Ground-state conditions on ⟨X⟩ for the transverse-field Ising antiferromagnet on the bilayer star lattice, J = (1, 1, 1), h = 2.5

Spins 1/2 with Pauli matrices X, Y, Z sit on the infinite bilayer star lattice. Its 2D cell has twelve sites (A1 to A12), and A5(0,−1) is A5 shifted by (0,−1) cells. Each cell's 24 bonds form three symmetry classes:
class 1, J₁ = 1: A1–A3, A1–A12, A2–A7, A2–A9, A3–A12, A4–A5, A4–A8, A5–A8, A6–A10, A6–A11, A7–A9, A10–A11 (in a layer, making triangles)
class 2, J₂ = 1: A1–A5(0,−1), A2–A6(0,−1), A3–A4, A7–A11(−1,0), A8–A12(1,0), A9–A10 (in a layer, making dimers)
class 3, J₃ = 1: A1–A2, A3–A9, A4–A10, A5–A6, A7–A12, A8–A11 (rungs, making dimers)
H = Σ J ZᵢZⱼ − h Σ Xᵢ counts each bond once, with h = 2.5. Bound x, the mean of ⟨X⟩ over the sites, from both sides, for every periodic state that has the least energy per site, e.

Bounds and ranges are rounded outwards (lower ends down, upper ends up). Widths and percentages come from the printed numbers.

Let z₁, z₂, z₃ be the means of ⟨ZZ⟩ over each class and x that of ⟨X⟩ over the sites. Then e = z₁ + 0.5 z₂ + 0.5 z₃ − 2.5 x. A ground state is stationary, ⟨[H, O]⟩ = 0 for any local O. It is also stable, ⟨P†[H, P]⟩ ≥ 0, as no local operator P can lower its energy (Bratteli–Kishimoto–Robinson). Both conditions are linear in the state, so they survive averaging over symmetries.

Call A1 site 0 and its neighbours A3, A12, A5(0,−1), A2 sites 1 to 4. Then
  [H, Z₀]/2i = 2.5 Y₀
  [H, Y₀]/2i = −2.5 Z₀ − X₀Z₁ − X₀Z₂ − X₀Z₃ − X₀Z₄
For P = aZ₀ + ibY₀, stability reads a²(2.5 x) + 2ab(2.5) + b²(2.5 x − 2z₁ − z₂ − z₃) ≥ 0 for all real a and b. So x > 0 and, since |⟨ZZ⟩| ≤ 1, the determinant gives 2.5 x² + 4x ≥ 2.5. That alone proves x ≥ 0.480.
Stationarity of Y₀Z₁, with equivalent strings merged, is
  −x + 2.5 ⟨Y₀Y₁⟩ − 2.5 z₁ − ⟨X₀Z₁Z₂⟩ − ⟨X₀Z₁Z₃⟩ − ⟨X₀Z₁Z₄⟩ = 0.

Any state bounds e from above. These repeat a unit along the given cell vectors, perhaps with commuting or disjoint gates on top, so that interval arithmetic can evaluate them on the infinite lattice.
optimized unit | repeated by | e ≤
twelve unentangled spins | (1,0) (0,1) | −2.5289
twelve spins with 24 commuting gates exp(−iθSᶻSᶻ), one a bond, in local axes | (1,0) (0,1) | −2.6708
one 12-site cluster | (1,0) (0,1) | −2.6592
two 12-site clusters joined by four 4-site gates | (1,0) (1,−2) | −2.6944

The matrix ⟨P†Q⟩ over any list of operators is positive semidefinite in every state. A ground state averaged over symmetries keeps its energy, so entries can be equated under translations and 24 point operations, and many vanish or coincide by spin symmetries and time reversal. Optimizing over the remaining entries, or moments, is a semidefinite program, whose dual certificate is verified in interval arithmetic. The list is centred on A1, with 1 included, and reach is the sum of an operator's sites' distances from the centre, in bonds. This positivity uses X, Y, Z to reach 3 (66); H's own bond strings to reach 5 (31); other Pauli strings on bonds to reach 2 (40); products of spins two steps apart to reach 2 (108). Stability uses X, Y, Z to reach 2 (36); bond strings to reach 2 (45). The equations come from those short products O of two listed operators whose commutator needs no new moment. Each row minimizes and maximizes x, and also e where no trial energy is assumed.
row | constraints | moments | equations | x | width, of the possible 2 | e | seconds for x
1 | positivity, and e at most the unentangled state's | 1195 | 0 | 0.647 to 1.000 | 18% | ≥ −2.7039 | 3
2 | positivity, and e at most the best trial state's | 1195 | 0 | 0.856 to 0.944 | 4.4% | ≥ −2.7039 | 3
3 | positivity and stationarity, with no trial state | 1195 | 33 | −0.888 to 0.922 | 91% | −2.7038 to 2.8303 | 3
4 | row 3, and stability for P on one site | 1195 | 33 | 0.775 to 0.922 | 7.4% | −2.7038 to −2.5160 | 4
5 | row 3, and stability for sums of one-site operators | 1209 | 40 | 0.830 to 0.922 | 4.6% | −2.7038 to −2.6299 | 3
6 | row 5, with bond strings in those sums | 1469 | 122 | 0.894 to 0.920 | 1.3% | −2.7037 to −2.6916 | 6
7 | row 6 without stationarity | 1469 | 0 | 0.884 to 0.925 | 2.1% | −2.7039 to −2.6901 | 6
8 | row 6, and e at most the best trial state's | 1469 | 122 | 0.894 to 0.920 | 1.3% | ≥ −2.7037 | 6
9 | row 8 with longer lists | 3444 | 303 | 0.904 to 0.916 | 0.60% | ≥ −2.7024 | 66

Row 9 takes H's own bond strings to reach 6 (34); other Pauli strings on bonds to reach 3 (120); three-spin products to reach 2 (162) for positivity and X, Y, Z to reach 3 (66) for stability. The trial energy alone (row 2) leaves a window of 0.088, stability and stationarity alone (row 6) leave 0.026, and together (row 8) they leave 0.026. With no wavefunction at all, the conditions prove e ≤ −2.6916, which beats the unentangled state but not the best one.

The rows' certificates aren't printed. Row 9 gives the best lower bound on e, and a trial state the best upper one. So −2.7024 ≤ e ≤ −2.6944, which is 0.1655 to 0.1735 below the unentangled state's −2.5289. Diagonalizing 12 sites with periods (1,0) (0,1) gives an uncertified −2.7086, which the lower bound rules out for the infinite lattice.
The result is 0.904 ≤ x ≤ 0.916, from row 9. The unentangled state has 0.882, which is ruled out, and the best trial state has 0.920, which is ruled out. Row 8 also bounds other symmetry-averaged means:
mean | proved range
z₁ | −0.178 to −0.159
z₂ | −0.280 to −0.226
z₃ | −0.289 to −0.250
ZZ on A1–A7 (2 steps apart) | 0.082 to 0.111
ZZ on A1–A6(0,−1) (2 steps apart) | 0.128 to 0.196
ZZ on A1–A10 (3 steps apart) | −0.084 to −0.021

At other fields, row 6 needs no trial state to give:
h | x | e | width of e's range, relative to its lower end
1 | 0.421 to 0.720 | −1.5793 to −1.3170 | 17%
1.5 | 0.615 to 0.812 | −1.8840 to −1.7689 | 6.1%
2 | 0.782 to 0.878 | −2.2675 to −2.2257 | 1.8%
3 | 0.937 to 0.945 | −3.1661 to −3.1622 | 0.12%
3.5 | 0.957 to 0.960 | −3.6409 to −3.6393 | 0.044%
4.5 | 0.975 to 0.976 | −4.6088 to −4.6084 | 0.0087%